Charge transfer with three strictly correlated electrons on 7 sites of a triangular lattice

A finite lattice model has three electrons, at most one per site. Along two unit vectors at 60°, the sites are A (1,0), B (0,1), C (1,1), D (7,0), E (6,1), F (5,2), G (6,2):

   A           D
  B C         E
             F G

The gate-screened pair energy 120(1/r − 1/√(r² + 36)) is rounded to w = 100, 50, 41, 10, 9, 8, 7, 6, 5, 5 at squared distances r² = 1, 3, 4, 21, 25, 28, 31, 36, 39, 43. For 0 ≤ x ≤ 0.8 the mean occupations are ρ = A 0.9 − x, B 0.5, C 0.1 + x, D 0.8 − x, E 0.4, F 0.3, G x. A plan is a mixture of configurations (lists of occupied sites) with these means, and V(x) is the least mean repulsion of any plan.

The pair energies are
    B   C D   E   F   G
A 100 100 6   7   8   5
B     100 5   6   7   5
C         7   9  10   7
D           100  41  50
E               100 100
F                   100

Lower bounds. For a potential u on the sites, let c be the least of repulsion minus summed u over the 35 configurations. Averaging over a plan gives V(x) ≥ c + Σ u_i ρ_i(x), a line of slope u_C + u_G − u_A − u_D. Each u below is optimal at the stated x, and a configuration that attains c is in brackets.
1. At x = 0, u = (58, 56, 58, 56, 58, 0, 6) has c = 111 − 170 = −59 (ABD) and Σuρ = 154 − 50x, so V ≥ 95 − 50x.
2. At x = 0.8, u = (57, 57, 63, 0, 61, 62, 59) has c = 112 − 179 = −67 (ACG) and Σuρ = 129.1 + 65x, so V ≥ 62.1 + 65x.
3. Lines 1 and 2 cross at x ≈ 0.29, where u = (57, 56, 59, 8, 11, 0, 7) has c = 113 − 124 = −11 (ABE) and Σuρ = 96 + x, so V ≥ 85 + x.
4. Lines 1 and 3 cross at x ≈ 0.20, where u = (57, 55, 58, 55, 58, 0, 6) has c = 113 − 170 = −57 (ABE) and Σuρ = 151.8 − 48x, so V ≥ 94.8 − 48x.
5. Lines 2 and 3 cross at x ≈ 0.36, where u = (49, 48, 51, 0, 51, 40, 47) has c = 113 − 148 = −35 (ABE) and Σuρ = 105.6 + 49x, so V ≥ 70.6 + 49x.
6. Lines 2 and 5 cross at x ≈ 0.53, where u = (56, 55, 60, 0, 60, 58, 56) has c = 116 − 176 = −60 (ACE) and Σuρ = 125.3 + 60x, so V ≥ 65.3 + 60x.
7. Lines 5 and 6 cross at x ≈ 0.48, where u = (48, 47, 52, 0, 52, 42, 48) has c = 116 − 152 = −36 (ACE) and Σuρ = 105.3 + 52x, so V ≥ 69.3 + 52x.
8. Lines 2 and 6 cross at x = 0.64, where u = (56, 56, 61, 0, 60, 59, 57) has c = 112 − 174 = −62 (ACG) and Σuρ = 126.2 + 62x, so V ≥ 64.2 + 62x.
9. Lines 5 and 7 cross at x ≈ 0.43, where u = (48, 47, 51, 0, 51, 40, 47) has c = 116 − 150 = −34 (ACE) and Σuρ = 104.2 + 50x, so V ≥ 70.2 + 50x.

Upper bounds. At both ends, and wherever the highest line changes, a plan attains it:
x = 0: 0.2 ABD + 0.2 ABE + 0.2 ADE + 0.2 ADF + 0.1 ACD + 0.1 BDF costs 0.2·111 + 0.2·113 + 0.2·113 + 0.2·55 + 0.1·113 + 0.1·53 = 95.
Lines 1 and 4, x = 0.2/2 = 0.1: 0.3 ABE + 0.2 ACD + 0.2 BDF + 0.1 ADE + 0.1 ADF + 0.1 ADG costs 0.3·113 + 0.2·113 + 0.2·53 + 0.1·113 + 0.1·55 + 0.1·61 = 90.
Lines 4 and 3, x = 9.8/49 = 0.2: 0.3 BDF + 0.2 ABE + 0.2 ACE + 0.2 ADG + 0.1 ACD costs 0.3·53 + 0.2·113 + 0.2·116 + 0.2·61 + 0.1·113 = 85.2.
Lines 3 and 5, x = 14.4/48 = 0.3: 0.3 BDF + 0.2 ACE + 0.2 ADG + 0.1 ABE + 0.1 ACG + 0.1 BCE costs 0.3·53 + 0.2·116 + 0.2·61 + 0.1·113 + 0.1·112 + 0.1·115 = 85.3.
Lines 5 and 9, x = 0.4: 0.3 BDF + 0.2 ACG + 0.2 BCE + 0.1 ACE + 0.1 ADG + 0.1 AEG costs 0.3·53 + 0.2·112 + 0.2·115 + 0.1·116 + 0.1·61 + 0.1·112 = 90.2.
Lines 9 and 7, x = 0.9/2 = 0.45: 0.3 BDF + 0.25 ACG + 0.2 BCE + 0.15 AEG + 0.05 ACE + 0.05 CDG costs 0.3·53 + 0.25·112 + 0.2·115 + 0.15·112 + 0.05·116 + 0.05·64 = 92.7.
Lines 7 and 6, x = 4/8 = 0.5: 0.3 ACG + 0.3 BDF + 0.2 BCE + 0.1 AEG + 0.1 CEG costs 0.3·112 + 0.3·53 + 0.2·115 + 0.1·112 + 0.1·116 = 95.3.
Lines 6 and 8, x = 1.1/2 = 0.55: 0.35 ACG + 0.25 BDF + 0.15 BCE + 0.15 CEG + 0.05 BEF + 0.05 BEG costs 0.35·112 + 0.25·53 + 0.15·115 + 0.15·116 + 0.05·113 + 0.05·111 = 98.3.
Lines 8 and 2, x = 2.1/3 = 0.7: 0.3 BCG + 0.2 ACG + 0.2 BEF + 0.2 CEG + 0.1 CDF costs 0.3·112 + 0.2·112 + 0.2·113 + 0.2·116 + 0.1·58 = 107.6.
x = 0.8: 0.4 BCG + 0.2 CEG + 0.1 ACG + 0.1 BEF + 0.1 CEF + 0.1 CFG costs 0.4·112 + 0.2·116 + 0.1·112 + 0.1·113 + 0.1·119 + 0.1·117 = 114.1.
Mixing neighbouring plans attains it in between, so V is exact throughout. Its greatest sag below its end-to-end chord is 16.86, and relative to that the largest gap was 27% with 2 lines, 16% with 3 or 4, 3.2% with 5, 1.1% with 6 or 7 and 0.20% with 8.

At a kink two potentials are optimal, so their difference stops a combination of counts n from fluctuating:
x | slope | in every optimal plan
0.1 | −50 → −48 | n(ABD) = 2
0.2 | −48 → 1 | 48n(DE) + n(AF) = 49
0.3 | 1 → 49 | n(EFG) = 1
0.4 | 49 → 50 | n(AB) = 1
0.45 | 50 → 52 | 2n(F) + n(CEG) = 2
0.5 | 52 → 60 | n(F) − n(D) = 0
0.55 | 60 → 62 | n(ADE) = 1
0.7 | 62 → 65 | 2n(F) + n(CG) − n(D) = 2, and also n(FG) = 1
For any bias b between −48 and 1, V(x) − bx is least at x = 0.2.